Ground state of a quantum graph with one independent loop and five Dirichlet ends

The wires are AB, AM, BC, BD, CE, EF, EH, FG, FI, GJ, JK, JL, JM, KN, AO, CO, GO, KO, MO of length 1. On each, the Hamiltonian is −d²/dx². At an end marked O, ψ = 0. At the vertices A to N, ψ is continuous and its outgoing slopes add up to zero. Bound the lowest level λ₁.

Bounds are rounded outwards (lower ones down, upper ones up), and the tabulated energies are rounded up. Gaps come from the printed bounds.

The total length is 19, and cutting BD, EH, FI, JL or KN would isolate a part from O, so rearrangement onto an interval with one free end gives λ₁ ≥ π²/1444 ≥ 0.00683.

The torsion function w solves −w″ = 1. Its vertex values, named after the vertices, obey Σ(own − neighbour's)/ℓ = Σℓ/2, summed over a vertex's wires, of lengths ℓ:

6A − 2B − 2M = 3
−2A + 6B − 2C − 2D = 3
−2B + 6C − 2E = 3
−2B + 2D = 1
−2C + 6E − 2F − 2H = 3
−2E + 6F − 2G − 2I = 3
−2F + 6G − 2J = 3
−2E + 2H = 1
−2F + 2I = 1
−G + 4J − K − L − M = 2
−2J + 6K − 2N = 3
−2J + 2L = 1
−2A − 2J + 6M = 3
−2K + 2N = 1

So (A, B, C, D, E, F, G, H, I, J, K, L, M, N) = (245, 372, 331, 414, 495, 491, 319, 537, 533, 340, 254, 382, 237, 296)/84.

wire | ℓ | w, with x from the first end | maximum | ∫w | ∫w²
AB | 1 | 35/12 + 169x/84 − x²/2 | 31/7 at B | 3.756 | 14.30
AM | 1 | 35/12 + 17x/42 − x²/2 | 2.999 at x = 17/42 | 62/21 | 8.72
BC | 1 | 31/7 + x/84 − x²/2 | 4.429 at x = 1/84 | 4.268 | 18.24
BD | 1 | 31/7 + x − x²/2 | 69/14 at D | 100/21 | 22.70
CE | 1 | 331/84 + 103x/42 − x²/2 | 165/28 at E | 5 | 25.32
EF | 1 | 165/28 + 19x/42 − x²/2 | 5.995 at x = 19/42 | 125/21 | 35.43
EH | 1 | 165/28 + x − x²/2 | 179/28 at H | 6.226 | 38.79
FG | 1 | 491/84 − 65x/42 − x²/2 | 5.845 at F | 103/21 | 24.41
FI | 1 | 491/84 + x − x²/2 | 6.345 at I | 173/28 | 38.20
GJ | 1 | 319/84 + 3x/4 − x²/2 | 4.079 at x = 3/4 | 4.006 | 16.05
JK | 1 | 85/21 − 11x/21 − x²/2 | 85/21 at J | 76/21 | 13.19
JL | 1 | 85/21 + x − x²/2 | 191/42 at L | 92/21 | 19.21
JM | 1 | 85/21 − 61x/84 − x²/2 | 85/21 at J | 3.518 | 12.50
KN | 1 | 127/42 + x − x²/2 | 74/21 at N | 47/14 | 11.29
AO | 1 | 35/12 − 29x/12 − x²/2 | 35/12 at A | 37/24 | 3.09
CO | 1 | 331/84 − 289x/84 − x²/2 | 3.940 at C | 2.054 | 5.51
GO | 1 | 319/84 − 277x/84 − x²/2 | 3.798 at G | 1.982 | 5.13
KO | 1 | 127/42 − 53x/21 − x²/2 | 127/42 at K | 67/42 | 3.31
MO | 1 | 79/28 − 65x/28 − x²/2 | 79/28 at M | 1.494 | 2.90

For a positive function, the least value of −w″/w is a lower bound (Barta), so λ₁ ≥ 1/max w ≥ 0.1564. As a trial state, w gives λ₁ ≤ ∫w/∫w² ≈ 71.55/318.3, at most 0.2248.

Grounding one more vertex (ψ = 0 there) gives a lowest level of at most λ₂. The new torsion function peaks at 5.793 for A, 193/36 for B, 4.510 for C, 5.840 for D, 3.749 for E, 3.856 for F, 4.581 for G, 4.288 for H, 4.335 for I, 5.434 for J, 6.061 for K, 5.988 for L, 5.870 for M and 6.240 for N. With E grounded it has A = 785/354, B = 167/59, C = 511/354, D = 393/118, F = 761/354, G = 407/177, H = 1/2, I = 469/177, J = 575/177, K = 929/354, L = 1327/354, M = 137/59, N = 553/177 and peaks at L, so Barta gives λ₂ ≥ 0.266.

The energy of w is 71.55/318.3 ≈ 0.2248, and its variance is 19/318.3 − 0.2248² ≈ 0.00916. Temple's bound is 0.2248 − 0.00916/(0.266 − 0.2248), so λ₁ ≥ 0.0024, no better than Barta's 0.1564. Each further step solves −v″ = w and replaces w by v. The table gives its energy and variance, and Temple's bound both with λ₂ ≥ 0.266 and with λ₂ ≥ 0.475, which an exact count of levels proves.

step | upper | variance | lower, with 0.266 | with 0.475 | smaller gap/upper | time so far
1 | 0.2248 | 0.00916 | 0.0024 | 0.1881 | 16% | <1 ms
2 | 0.21591 | 0.000529 | 0.2053 | 0.2138 | 0.98% | 4 ms
3 | 0.21440 | 9.81×10⁻⁵ | 0.21249 | 0.21402 | 0.18% | 7 ms
4 | 0.214109 | 1.89×10⁻⁵ | 0.213744 | 0.214036 | 0.034% | 10 ms